Testing a 2-RDM bound against second-order perturbation theory: the π electrons of cyclopentadienone with its C6–H10 bond stretched to 1.25 Å

Cyclopentadienone (C₅H₄O, SMILES O=C1C=CC=C1, with its heavy atoms numbered from the left), with its C6–H10 bond stretched from 1.07 to 1.25 Å. Bond lengths in Å: O–C2 1.20; C3–C4, C5–C6 1.33. We keep 6 electrons in 6 localized RHF/6-31G* orbitals, and freeze the other 36. Filled in the mean field: 1 = π(O–C2), 2 = π(C3–C4), 3 = π(C5–C6). Empty: 4 = π*(C3–C4), 5 = π*(C5–C6), 6 = π*(O–C2).

H = Σ h_pq E_pq + ½ Σ (pq|rs)(E_pq E_rs − δ_qr E_ps), where E_pq = a_p†a_q + b_p†b_q, and a and b annihilate up and down electrons. Our bounds are for this finite model, defined by these rounded integrals, with h_pq = h_qp, (pq|rs) = (qp|rs) = (rs|pq) and all others zero. Repulsion integrals under 10 were replaced by their mean field. All energies are in millihartree.
h11 = −1939, h22 = −1766, h33 = −1767, h44 = −1442, h55 = −1442, h66 = −1596, h12 = −53, h13 = −53, h14 = 9, h15 = −9, h16 = 63, h23 = −77, h24 = −22, h25 = −6, h26 = 25, h34 = 6, h35 = 22, h36 = 25, h45 = 100, h46 = 78, h56 = −79
(11|11) = 579, (11|22) = 210, (11|33) = 210, (11|44) = 210, (11|55) = 210, (11|66) = 518, (22|22) = 448, (22|33) = 241, (22|44) = 458, (22|55) = 243, (22|66) = 251, (33|33) = 449, (33|44) = 243, (33|55) = 459, (33|66) = 251, (44|44) = 497, (44|55) = 248, (44|66) = 246, (55|55) = 497, (55|66) = 246, (66|66) = 558
(16|16) = 148, (24|24) = 131, (26|26) = 12, (35|35) = 131, (36|36) = 12
(11|12) = 13, (11|13) = 13, (11|14) = −42, (11|15) = 42, (11|16) = 92, (11|24) = 31, (11|26) = −33, (11|35) = −31, (11|36) = −33, (11|45) = −12, (11|46) = −16, (11|56) = 16, (22|14) = 24, (22|16) = −39, (22|25) = −28, (22|26) = 29, (22|34) = −26, (22|35) = 20, (22|46) = 13, (33|15) = −24, (33|16) = −39, (33|24) = −20, (33|25) = 25, (33|34) = 28, (33|36) = 29, (33|56) = −12, (44|14) = 28, (44|16) = −34, (44|25) = −30, (44|26) = 33, (44|34) = −29, (44|35) = 26, (44|46) = 12, (55|15) = −28, (55|16) = −34, (55|24) = −26, (55|25) = 29, (55|34) = 30, (55|36) = 33, (55|56) = −12, (66|12) = 21, (66|13) = 21, (66|14) = −29, (66|15) = 29, (66|16) = −10, (66|24) = 39, (66|26) = −40, (66|35) = −39, (66|36) = −40, (66|45) = −13
(12|16) = −11, (12|24) = 16, (13|16) = −11, (13|35) = −16, (14|16) = −18, (15|16) = 18, (16|46) = −17, (16|56) = 17, (23|24) = −17, (23|35) = 17, (24|35) = −16, (24|36) = −10, (24|45) = −21, (24|46) = 20, (26|35) = 10, (35|45) = 21, (35|56) = 20

To see why a bound on the energy E of the lowest singlet is loose, we weaken the correlation. Let F = Σ ε_p n_p, where ε is the diagonal of the Fock matrix, and replace H by F + λ(H − F). Does the bound get the energy right to second order in λ, and which conditions make it do so? The variational 2-RDM (two-electron reduced density matrix) lower bound, or bootstrap, is a semidefinite program. Its unknowns are the one- and two-body moments (expectation values), and it minimizes ⟨H⟩ under conditions that the true state meets. The moments that it finds, the minimizer, need not be those of any state. They can be taken real, and averaged over spin rotations. We start with the sum rules ⟨N⟩ = 6, ⟨E_pq N⟩ = 6⟨E_pq⟩ and ⟨S²⟩ = 0, and with ⟨O†O⟩ ≥ 0 for every O that removes two electrons (the P condition), adds two (Q) or moves one (G). At each step we try further conditions, shortlist them by their results, and from that list keep the cheapest that gains at least half as much as the best, as λ → 0 when we aim at weak coupling and otherwise at λ = 1.

For orbital 1, say, α1 = a1†a1, β1 = b1†b1, α1′ = 1 − α1, n1 = E11, m1 = 2 − n1, S1 is its spin, and z1 and d1 project on zero and double occupation. A configuration lists the number of electrons in each orbital. The upper bound comes from a trial state, here the lowest singlet eigenvector, at −6904.300. Its main configurations, with their weights rounded down, are 222000 88.9%, 202200 3.3%, 220020 3.3%, 022002 2.6%, 022101 0.23%, 022011 0.23%. Numbers are computed in floating point unless they are called proved. Proved bounds are rounded outwards. Unproved energies and gains can be off by 1 in their last digit, as we round them so that they add up. Working uses the printed numbers, an expectation value given without working uses the unrounded moments, and a 0 may be a small number rounded.

The ε_p = h_pp + Σ_i [2(pp|ii) − (pi|pi)], summed over filled i, are −520, −416, −416, 249, 251 and 272. The mean-field determinant has ⟨H⟩ = −6824.
Second-order perturbation theory lowers the energy by λ² times the sum over excitations of a squared matrix element divided by the rise in F. That is 148²/1584 ≈ 13.83 for 11→66, 131²/1330 ≈ 12.90 for 22→44, 131²/1334 ≈ 12.86 for 33→55, 4·16²/1332 ≈ 0.77 for 23→45, 2·18²/1561 ≈ 0.42 for 11→46, 2·18²/1563 ≈ 0.41 for 11→56, 4·10²/1353 ≈ 0.30 for 23→46, 4·10²/1355 ≈ 0.30 for 23→56 and 0.23 for the rest, which add up to 42.02.

At λ = 1, ½ and ¼, the lowest singlet's energy less the determinant's, divided by λ², is −80.300, −54.595 and −47.409. The gaps that P, Q and G leave, divided by λ², are 3.745, 0.968 and 0.771. Their limit as λ → 0 comes from another semidefinite program, for the first- and second-order changes in the moments, and is 0.737. It isn't zero, so P, Q and G get even the second-order energy wrong.

Step 1. We aim at weak coupling, and look at λ = ¼, with the lowest eigenvector there as the trial state. We show a few of the moments, rounded, in units of 10⁻⁶. We mostly pick ones that differ a lot from the trial state's, or that a test below depends on.
moment | meaning | trial state | minimizer
z3 | π(C5–C6) empty | 777 | 785
m1m2 | holes in π(O–C2) times holes in π(C3–C4) | 2 | 431
m1m3 | holes in π(O–C2) times holes in π(C5–C6) | 2 | 428
m2n4 | holes in π(C3–C4) times electrons in π*(C3–C4) | 3162 | 3227
m2n6 | holes in π(C3–C4) times electrons in π*(O–C2) | 53 | 448
S3·S5 | spin correlation of π(C5–C6) and π*(C5–C6) | −40 | −70
E42E63 | electrons from π(C3–C4) to π*(C3–C4) and from π(C5–C6) to π*(O–C2) | 7834 | 15339
Against the trial state, the minimizer changes the terms of H that move no electrons by +0.049. Among the others, it saves most on moving two electrons from π(C3–C4) and π(C5–C6) to π*(C3–C4) and π*(O–C2) (−0.038), then two electrons from π(C3–C4) and π(C5–C6) to π*(C5–C6) and π*(O–C2) (−0.037).
With K = n4 + n5 + n6 electrons excited, ⟨K(K − 1)⟩/⟨K⟩ would be 1 for double excitations alone. It is 1.00 in the trial state and 1.52 in the minimizer, whose excitations come in larger bunches.

To leading order, a double excitation's probability is the square of its amplitude, the moment that moves two electrons from given filled to given empty spin orbitals. So the sum of those squares, divided by half the number of excited electrons, should be at most 1 to that order. It is 0.998 in the trial state and 1.027 in the minimizer, which gets more amplitude than it pays for in excited electrons.

To find the numbered tests, we scan thousands of simple inequalities at the minimizer, and pick a few that it breaks, favouring short ones with a large estimated gain.

Erdahl's T1 condition is ⟨O†O + OO†⟩ ≥ 0 for any sum O of products of three annihilators. The three-body terms cancel.
(1) This tests the amplitude for moving an electron from π*(C3–C4) to π*(O–C2) with the T1 operators u = a2a4b4 and v = a2b4a6, writing (u,v) for ⟨u†v + vu†⟩.
(u,u) = ⟨α2α4β4 + α2′α4′β4′⟩ = ⟨½ m2 + d4 − ½ m2n4⟩ = ½(1669) + 779 − ½(3227) = 0
(v,v) = ⟨α2β4α6 + α2′β4′α6′⟩ = ⟨½ m2 − ¼ m2n4 − ¼ m2n6 + ¼ n4n6 − ⅓ S2·S4 + ⅓ S2·S6 − ⅓ S4·S6⟩ = ½(1669) − ¼(3227) − ¼(448) + ¼(459) − ⅓(−70) + ⅓(3) − ⅓(−25) ≈ 63
(u,v) = ⟨a6†a4α2′ − a6†a4β4⟩ = ⟨−½ n4E64 + ⅙ E64m2 + ⅙ E62E24⟩ = −½(−10) + ⅙(−77) + ⅙(−97) = −24
For O = 4u + v, (O,O) = 16(0) + 63 + 8(−24) = −129, which is impossible. The trial state gives 143.

T2 is like T1, but for products of a creator followed by two annihilators.
(2) This tests the amplitude for moving an electron from π*(C5–C6) to π*(O–C2) with the T2 operators u = b3†a3a5 and v = b3†a3a6.
(u,u) = ⟨α3β3′α5 + α3′β3α5′⟩ = ⟨½ m3 − z3 + ⅔ S3·S5⟩ = ½(1661) − 785 + ⅔(−70) ≈ −1.2, which is already impossible
(v,v) = ⟨α3β3′α6 + α3′β3α6′⟩ = ⟨½ m3 − z3 + ⅔ S3·S6⟩ = ½(1661) − 785 + ⅔(3) = 47.5
(u,v) = ⟨−a6†a5α3′ + a6†a5β3′⟩ = ⟨⅙ E65m3 − ⅓ E63E35⟩ = ⅙(78) − ⅓(97) ≈ −19.3
For O = 4u + v, (O,O) = 16(−1.2) + 47.5 + 8(−19.3) ≈ −126, which is impossible. The trial state gives 69.

T2′ extends T2 by letting each of its two squares add its own single annihilators, on any of the same orbitals, to O. Three sets in braces give the orbitals for each of O's three factors. Doublet or quartet limits O to that spin. We can ask that a few orbitals have a positive reduced density matrix, with only the electron numbers and spins that the other orbitals can complete. Its higher moments are new unknowns, shared with any other condition on those orbitals. Three-positivity is ⟨O†O⟩ ≥ 0 for every O with terms of degree one and three, with the three-body moments as new unknowns.
A condition's cost is its number of Lagrange multipliers: one for an equation or inequality, and r(r + 1)/2 for each spin block with r rows, which makes 2034 for P, Q and G.
Several candidates are chosen in advance, with each factor on all the filled or all the empty orbitals. They include two blocks of T2′ that we already expect, together, to get the second order right. To search for good orbitals for another condition, we estimate the gains of many choices at the λ that we look at, solve with up to three of the most promising, and list the best at that λ. Other candidates may just take the orbitals of a numbered test. In all we solve with 21 conditions, and list 13.
condition | cost | gap/λ² at 1 | at ½ | at ¼ | as λ → 0
(1) with any coefficients | 3 | 3.745 | 0.967 | 0.763 | 0.721
density matrix of {3,5,6} | 105 | 3.586 | 0.872 | 0.639 | 0.591
quartet T1 | 210 | 2.329 | 0.722 | 0.550 | 0.484
T1 on {1,2,3}{4,5,6}{4,5,6} | 423 | 2.551 | 0.714 | 0.583 | 0.537
T2 on {4,5,6}†{1,2,3}{1,2,3} | 423 | 3.745 | 0.968 | 0.771 | 0.737
T2′ on {1,2,3}†{4,5,6}{4,5,6} | 825 | 3.418 | 0.695 | 0.284 | 0.010
T2′ on {4,5,6}†{1,2,3}{1,2,3} | 825 | 3.448 | 0.587 | 0.225 | 0.000
T2′ on {1,2,3,4,5}†{1}{3,4,6} | 1023 | 3.072 | 0.802 | 0.640 | 0.629
T2′ on {3,5,6}†{2,4}{3,4,6} | 1066 | 3.261 | 0.773 | 0.524 | 0.441
three-positivity on {2,4,6} | 1094 | 3.618 | 0.867 | 0.632 | 0.592
T2 on {3,4,5,6}†{2,4}{2,3,6} | 1200 | 3.187 | 0.713 | 0.471 | 0.405
T2′ on {1,2,3}†{4,5,6}{4,5,6} plus T2′ on {4,5,6}†{1,2,3}{1,2,3} | 1650 | 3.161 | 0.517 | 0.191 | 0.000
T2 on {4,5,6}†{1,2,3}{4,5,6} | 1863 | 2.711 | 0.725 | 0.472 | 0.371
The cheapest that gets the second order right, to these digits, is T2′ on {4,5,6}†{1,2,3}{1,2,3}. We keep T2′ on {4,5,6}†{1,2,3}{1,2,3}.

Step 2. We aim at full strength, and look at λ = 1. The unit is now 10⁻⁴.
moment | meaning | trial state | minimizer
m1n4 | holes in π(O–C2) times electrons in π*(C3–C4) | 105 | 378
m1n5 | holes in π(O–C2) times electrons in π*(C5–C6) | 105 | 375
m2n5 | holes in π(C3–C4) times electrons in π*(C5–C6) | 98 | 405
n4n5 | electrons in π*(C3–C4) times electrons in π*(C5–C6) | 81 | 398
E32 | an electron from π(C3–C4) to π(C5–C6) | 150 | 228
Against the trial state, the minimizer changes the terms of H that move no electrons by +11.22. Among the others, it saves most on moving an electron from π(C3–C4) to π(C5–C6) (−1.21), then an electron from π*(C3–C4) to π*(O–C2) (−1.06), then an electron from π*(C3–C4) to π*(C5–C6) (−1.04).
⟨K(K − 1)⟩/⟨K⟩ is 1.67, against 1.12 in the trial state.

(3) This tests the amplitude for moving an electron from π*(C3–C4) to π*(C5–C6) with the T1 operators u = a1a4a6 and v = a1a5a6.
(u,u) = ⟨α1α4α6 + α1′α4′α6′⟩ = ⟨½ m1 − ¼ m1n4 − ¼ m1n6 + ¼ n4n6 + ⅓ S1·S4 + ⅓ S1·S6 + ⅓ S4·S6⟩ = ½(779) − ¼(378) − ¼(1387) + ¼(321) + ⅓(−9) + ⅓(−10) + ⅓(−32) = 11.5
(v,v) = ⟨α1α5α6 + α1′α5′α6′⟩ = ⟨½ m1 − ¼ m1n5 − ¼ m1n6 + ¼ n5n6 + ⅓ S1·S5 + ⅓ S1·S6 + ⅓ S5·S6⟩ = ½(779) − ¼(375) − ¼(1387) + ¼(323) + ⅓(−8) + ⅓(−10) + ⅓(−33) = 12.75
(u,v) = ⟨−a5†a4α1′ + a5†a4α6⟩ = ⟨−⅙ E54m1 + ⅙ E54n6 − ⅙ E51E14 − ⅙ E64E56⟩ = −⅙(69) + ⅙(119) − ⅙(−42) − ⅙(−186) ≈ 46
For O = u − v, (O,O) = 11.5 + 12.75 − 2(46) ≈ −68, which is impossible. The trial state gives 1.6.

Braces limit O to some orbitals.
We solve with 10 conditions, and list 6.
condition | cost | gap/λ² at 1 | at ½ | at ¼ | as λ → 0
T1 on {1,4,5,6} | 220 | 3.178 | 0.551 | 0.210 | 0.000
T1 on {1,2,3}{4,5,6}{4,5,6} | 423 | 2.497 | 0.427 | 0.167 | 0.000
T2′ on {1,2,3}†{4,5,6}{4,5,6} | 825 | 3.161 | 0.517 | 0.191 | 0.000
T1 on {2,3,4,5,6} | 875 | 1.913 | 0.341 | 0.127 | 0.000
three-positivity on {1,2,3} | 1094 | 3.201 | 0.567 | 0.218 | 0.000
quartet T2 on {1,2,3,4,5,6}†{2,4,5,6}{3,4,5,6} | 1830 | 1.413 | 0.193 | 0.056 | 0.000
We keep T1 on {2,3,4,5,6}.

Step 3. We aim at full strength, and look at λ = 1.
moment | meaning | trial state | minimizer
m1m2 | holes in π(O–C2) times holes in π(C3–C4) | 51 | 222
m1m3 | holes in π(O–C2) times holes in π(C5–C6) | 51 | 225
m3n6 | holes in π(C5–C6) times electrons in π*(O–C2) | 74 | 257
E53² | a pair from π(C5–C6) to π*(C5–C6) | −3685 | −3723
E61² | a pair from π(O–C2) to π*(O–C2) | −3335 | −3377
Against the trial state, the minimizer changes the terms of H that move no electrons by +6.22. Among the others, it saves most on moving a pair from π(O–C2) to π*(O–C2) (−0.62), then a pair from π(C5–C6) to π*(C5–C6) (−0.51), then an electron from π(O–C2) to π*(C5–C6) (−0.50).
⟨K(K − 1)⟩/⟨K⟩ is 1.51, against 1.12 in the trial state.

We solve with 8 conditions, and list 5.
condition | cost | gap/λ² at 1 | at ½ | at ¼ | as λ → 0
quartet T1 | 210 | 1.657 | 0.313 | 0.118 | 0.000
T1 on {1,2,3}{1,2,3}{4,5,6} | 423 | 1.736 | 0.311 | 0.116 | 0.000
T2′ on {1,2,3}†{4,5,6}{4,5,6} | 825 | 1.733 | 0.293 | 0.102 | 0.000
quartet T2 on {1,3,4,5,6} | 1275 | 1.581 | 0.224 | 0.074 | 0.000
quartet T2 on {1,2,4,5,6}†{1,2,4,5,6}{2,3,4,5,6} | 2850 | 1.063 | 0.148 | 0.050 | 0.000
We keep quartet T2 on {1,2,4,5,6}†{1,2,4,5,6}{2,3,4,5,6}.

Step 4. We aim at full strength, and look at λ = 1.
moment | meaning | trial state | minimizer
m2n5 | holes in π(C3–C4) times electrons in π*(C5–C6) | 98 | 238
m3n4 | holes in π(C5–C6) times electrons in π*(C3–C4) | 100 | 245
n4n5 | electrons in π*(C3–C4) times electrons in π*(C5–C6) | 81 | 223
E64 | an electron from π*(C3–C4) to π*(O–C2) | −220 | −240
E65 | an electron from π*(C5–C6) to π*(O–C2) | 221 | 240
Against the trial state, the minimizer changes the terms of H that move no electrons by +3.37. Among the others, it saves most on moving an electron from π*(C5–C6) to π*(O–C2) (−0.36), then an electron from π*(C3–C4) to π*(O–C2) (−0.35), then an electron from π(C3–C4) to π(C5–C6) (−0.33).
⟨K(K − 1)⟩/⟨K⟩ is 1.31, against 1.12 in the trial state.

condition | cost | gap/λ² at 1 | at ½ | at ¼ | as λ → 0
T1 on {1,2,3}{1,2,3}{4,5,6} | 423 | 1.051 | 0.146 | 0.049 | 0.000
T2′ on {1,2,3}†{4,5,6}{4,5,6} | 825 | 0.984 | 0.127 | 0.035 | 0.000
T2 on {4,5,6}†{1,2,3}{4,5,6} | 1863 | 1.063 | 0.147 | 0.050 | 0.000
all of T1 | 2695 | 0.736 | 0.109 | 0.039 | 0.000
quartet T2 | 4095 | 0.864 | 0.107 | 0.033 | 0.000
We keep all of T1.

At λ = 1 the gap is now 0.736, and the error in the second-order energy has gone from 0.737 to 0.000. Leaving out each addition in turn would lose 0.015, 0.000, 0.042 and 0.327 at λ = 1. For comparison, P, Q and G would leave 0.799 with all of T1 at a cost of 2695, or 0.089 with all of T2′ at a cost of 30201.

For the conditions that we kept, the Lagrange multipliers write H as a constant plus terms with nonnegative expectation values (a sum-of-squares certificate, too long to print). Rounding them and the trial state, checking in exact arithmetic and rounding the result outwards proves −6905.037 ≤ E ≤ −6904.299.
Evaluating the certificate in the trial state shows where the remaining gap is, rounded so as to add up: 0.053 in P, 0.034 in Q, 0.297 in G, 0.036 in T2′ on {4,5,6}†{1,2,3}{1,2,3}, 0.089 in quartet T2 on {1,2,4,5,6}†{1,2,4,5,6}{2,3,4,5,6} and 0.227 in all of T1. The other condition has under 0.001.